One electron on the bare nuclei of C₄H₈ (SMILES C/C=C/C)

The 12 nuclei of C₄H₈ are fixed by this idealized Z-matrix, in bohr and degrees:
C1
C2 C1 2.8
C3 C2 2.55 C1 124
C4 C3 2.8 C2 124 C1 180
H5 C1 2.05 C2 110 C3 −120
H6 C1 2.05 C2 112 C3 0
H7 C1 2.05 C2 110 C3 120
H8 C2 2.05 C1 116 H5 60
H9 C3 2.05 C2 120 C1 0
H10 C4 2.05 C3 112 C2 0
H11 C4 2.05 C3 110 C2 −120
H12 C4 2.05 C3 110 C2 120
One nonrelativistic electron in ℝ³ has H = −½Δ − Σ Zᵢ/rᵢ in atomic units. We enclose the deepest levels of this ion, C₄H₈³¹⁺.

Bounds are rounded outwards (lower ones down, upper ones up). Percentages come from the printed numbers.

Near a nucleus Z, the other 11 attract by Φ + U₁ + U₂ + …, where the multipole Uₗ has the angular mean square (Mₗrˡ)²/(2l+1), so M₁ is the field. Its 1s level should be near e = −Z²/2 − Φ. Distances are shown rounded, but all sums use them unrounded.
C1 and C4: Φ = 6/2.8 + 6/4.73 + 6/7.34 + 3×1/2.05 + 1/4.13 + 1/5.17 + 1/7.80 + 2×1/8.48 ≈ 6.493, so e ≈ −24.493. The fields at C1, 0.77 from C2, 0.27 from C3, 0.24 from H5, 0.24 from H6 and 7 more, combine to M₁ = 0.992; M₂ = 0.237 and M₃ = 0.210.
C2 and C3: Φ = 6/2.8 + 6/2.55 + 6/4.73 + 2×1/3.996 + 1/4.04 + 1/2.05 + 1/3.99 + 1/4.998 + 2×1/6.04 ≈ 7.783, so e ≈ −25.783. The fields at C2, 0.92 from C3, 0.77 from C1, 0.27 from C4, 0.24 from H8 and 7 more, combine to M₁ = 0.762; M₂ = 0.519 and M₃ = 0.241.

Cutting space into disjoint balls and their exterior, with Neumann conditions, lowers every level. For a nucleus alone in a ball of radius d, the slopes of hydrogen's regular s and p solutions at Zd give floors, in units of Z²: C (d = 0.9) has its first two levels above −0.504×36 and −0.183×36; H (d = 0.6) has no level under −2.557. In C2's ball the others attract by at most Σ Z/(distance − 0.9) ≈ 6/1.9 + 6/1.65 + 6/3.83 + 2×1/3.10 + 1/3.14 + 1/1.15 + 1/3.09 + 1/4.10 + 2×1/5.14, which rounds up to 11.2. The exterior's potential is harmonic, so it is lowest on some ball's surface. For each ball, here are that attraction, the floors under its first two levels, and the floor under the potential on its surface.
ball | others | first | second | surface
C1, C4 | 9.3 | −27.5 | −15.9 | −16.0
C2, C3 | 11.2 | −29.4 | −17.8 | −17.9
H8 (the worst H) | 10.4 | −13.0 | – | −12.1
So at most 4 levels lie under ρ = −17.9, set by C2's surface, and the ground energy is at least −29.4, against −512 for the united atom.

With that count, Temple's lower bound lies about σ²/(−17.9 − e) under the energy of a trial function with variance σ². A plain 1s has σ² ≈ M₁²/Z² + 9M₂²/2Z⁴ + 45M₃²/Z⁶. The factor 1 + Σ Uₗ(1/(lZ²) + r/((l+1)Z)), over l ≤ L, cancels those multipoles and gains about 9M₁²/4Z⁴ + 15M₂²/2Z⁶ + 525M₃²/8Z⁸.
C1 and C4: σ² ≈ 0.992²/36 + 0.237²/288 + 0.210²/1037 ≈ 0.028, and with every remainder bounded it is at most 0.028, costing 0.028/6.59 = 0.0042. Polarizing gains 0.0017 + 9.0×10⁻⁶ + 1.7×10⁻⁶, and leaves σ² ≤ 0.00040, 9.8×10⁻⁵, 4.1×10⁻⁵ for L = 1, 2, 3.
C2 and C3: σ² ≈ 0.762²/36 + 0.519²/288 + 0.241²/1037 ≈ 0.017, and with every remainder bounded it is at most 0.018, costing 0.018/7.88 = 0.0023. Polarizing gains 0.0010 + 4.3×10⁻⁵ + 2.3×10⁻⁶, and leaves σ² ≤ 0.0011, 9.4×10⁻⁵, 2.0×10⁻⁵ for L = 1, 2, 3.

Lehmann's method treats the 4 functions together: if (H−λ)(H−ρ) is negative on the span of m of them, m levels lie between λ and ρ. Terms between sites are bounded by Cauchy–Schwarz. This and Ritz's upper bounds take 0.4 s of interval arithmetic. The table has each level's enclosure without polarization, its widths before rounding as L grows, and the best enclosure.
level | near | L=0 | widths at L=1, 2, 3 | best | width/Φ
1 | C2/C3 | [−25.7860, −25.7827] | 0.001, 0.0009, 0.0009 | [−25.7847, −25.7837] | 0.01%
2 | C2/C3 | [−25.7850, −25.7817] | 0.001, 0.0009, 0.0009 | [−25.7838, −25.7829] | 0.01%
3 | C1/C4 | [−24.4976, −24.4932] | 6×10⁻⁵, 1×10⁻⁵, 7×10⁻⁶ | [−24.495011, −24.495004] | 0.0001%
4 | C1/C4 | [−24.4976, −24.4932] | 6×10⁻⁵, 1×10⁻⁵, 7×10⁻⁶ | [−24.495011, −24.495004] | 0.0001%

C2 and C3, 2.55 apart, have an element of H − e of at most 0.0009 between their functions, which limits the widths more than σ² does. Levels 1 and 2 aren't resolved, and differ by at most 0.0018. The C levels spread over at least 1.28, from C2/C3 up to C1/C4. The balls' −29.4 was 14% too low.